Do the charges −1, −1 and 0.95 bind at masses 1, 1/2 and 0.1?

In the 3D continuum (ħ = 1), three particles with masses 1, 1/2 and 0.1 and charges −1, −1 and 0.95 have
H = p₁²/2 + p₂² + 5p₃² + 1/r₁₂ − 0.95/r₁₃ − 0.95/r₂₃.
E is the bottom of the spectrum at zero total momentum.

Final and intermediate bounds are rounded outwards (lower ones down, upper ones up), with their coefficients rounded in the safe direction. The percentage comes from the printed numbers.

1. The threshold. The atom 13 has reduced mass 1/11 and energy −361/8800 and the atom 23 has reduced mass 1/12 and energy −361/9600, so binding means E < −361/8800 ≈ −0.041023. Far away, particle 2 feels 1/(20r), so any binding has to come from short distances.

2. One exponential. Any state's mean energy bounds E from above. Put r₁₂ = x + y, r₁₃ = x + z, r₂₃ = y + z, with volume r₁₂r₁₃r₂₃ dx dy dz. For the weight exp(−αx − βy − γz), let Π = αβγ. In units of 1/Π³, the overlap (the integral of 1) is 2(α + β + γ)(αβ + αγ + βγ) − 4Π, and the integral of 1/r₁₂ is 2α²β² + (α + β + γ)Π. By parts, ψ = e^(−F) has ⟨p²⟩ = ⟨∇²F⟩/2. Between two exponentials with exponents a, b and a′, b′ at a particle, its p² gives (a + b)(a′ + b′) − (ab′ + a′b)(1 − cos θ), with θ the angle there, and the integral of 1 − cos θ₁ is 4α²(β + γ). Take ψ = exp(−r₁₂/2 − 13r₁₃/2).
ψ² has (α, β, γ) = (14, 1, 13), Π = 182 and overlap 2·28·209 − 4·182 = 10976. 1/r₁₂ gives 2·14² + 5096 = 5488, 1/r₁₃ gives 2·182² + 5096 = 71344 and 1/r₂₃ gives 2·13² + 5096 = 5434.
Then p₁² gives (1/2)·5488 + (13/2)·71344 = 466480, p₂² gives (1/2)·5488 = 2744 and p₃² gives (13/2)·71344 = 463736. The kinetic energy is (1/2)·466480 + 2744 + 5·463736 = 2554664 and the net attraction is −5488 + 0.95·71344 + 0.95·5434 = 67451.1.
Multiplying the exponents by λ gives ⟨H⟩ ≤ 232.75λ² − 6.14532λ. At λ ≈ 0.01320, E ≤ −6.14532²/(4·232.75) ≤ −0.040563. That is 1.1% above −361/8800.

3. Two exponentials. Take ψ = φ + χ, with φ = exp(−r₁₂ − 13r₁₃) and χ = exp(−4r₁₃ − 10r₂₃).
φ² has (α, β, γ) = (28, 2, 26), Π = 1456 and overlap 2·56·836 − 4·1456 = 87808. 1/r₁₂ gives 2·56² + 81536 = 87808, 1/r₁₃ gives 2·728² + 81536 = 1141504 and 1/r₂₃ gives 2·52² + 81536 = 86944.
Then p₁² gives 87808 + 13·1141504 = 14927360, p₂² gives 87808 and p₃² gives 13·1141504 = 14839552. The kinetic energy is (1/2)·14927360 + 87808 + 5·14839552 = 81749248 and the net attraction is −87808 + 0.95·1141504 + 0.95·86944 = 1079217.6.
φχ has (α, β, γ) = (18, 11, 27), Π = 5346 and overlap 2·56·981 − 4·5346 = 88488. 1/r₁₂ gives 2·198² + 299376 = 377784, 1/r₁₃ gives 2·486² + 299376 = 771768 and 1/r₂₃ gives 2·297² + 299376 = 475794. The three 1 − cos θ give 49248, 21780 and 84564.
Then p₁² gives 56·88488 − 4·49248 = 4758336, p₂² gives 10·88488 − 10·21780 = 667080 and p₃² gives 182·88488 − 130·84564 = 5111496. The kinetic energy is (1/2)·4758336 + 667080 + 5·5111496 = 28603728 and the net attraction is −377784 + 0.95·771768 + 0.95·475794 = 807399.9.
χ² has (α, β, γ) = (8, 20, 28), Π = 4480 and overlap 2·56·944 − 4·4480 = 87808. 1/r₁₂ gives 2·160² + 250880 = 302080, 1/r₁₃ gives 2·224² + 250880 = 351232 and 1/r₂₃ gives 2·560² + 250880 = 878080.
Then p₁² gives 4·351232 = 1404928, p₂² gives 10·878080 = 8780800 and p₃² gives 4·351232 + 10·878080 = 10185728. The kinetic energy is (1/2)·1404928 + 8780800 + 5·10185728 = 60411904 and the net attraction is −302080 + 0.95·351232 + 0.95·878080 = 865766.4.
Relative to φ², the other two have the weights 2·(728/2673)³ ≈ 0.04040427 and (13/40)³ ≈ 0.03432813. The sums are about 94397.6 for the norm, 84978800 for the kinetic energy and 1141560 for the attraction.
Multiplying the exponents by λ gives ⟨H⟩ ≤ 900.223λ² − 12.0931λ. At λ ≈ 0.006717, E ≤ −12.0931²/(4·900.223) ≤ −0.040613.

Result: E ≤ −361/8800, the threshold itself. The trial states reach only −0.040613, so they fail to prove binding. A large basis reaches −0.041621 (uncertified).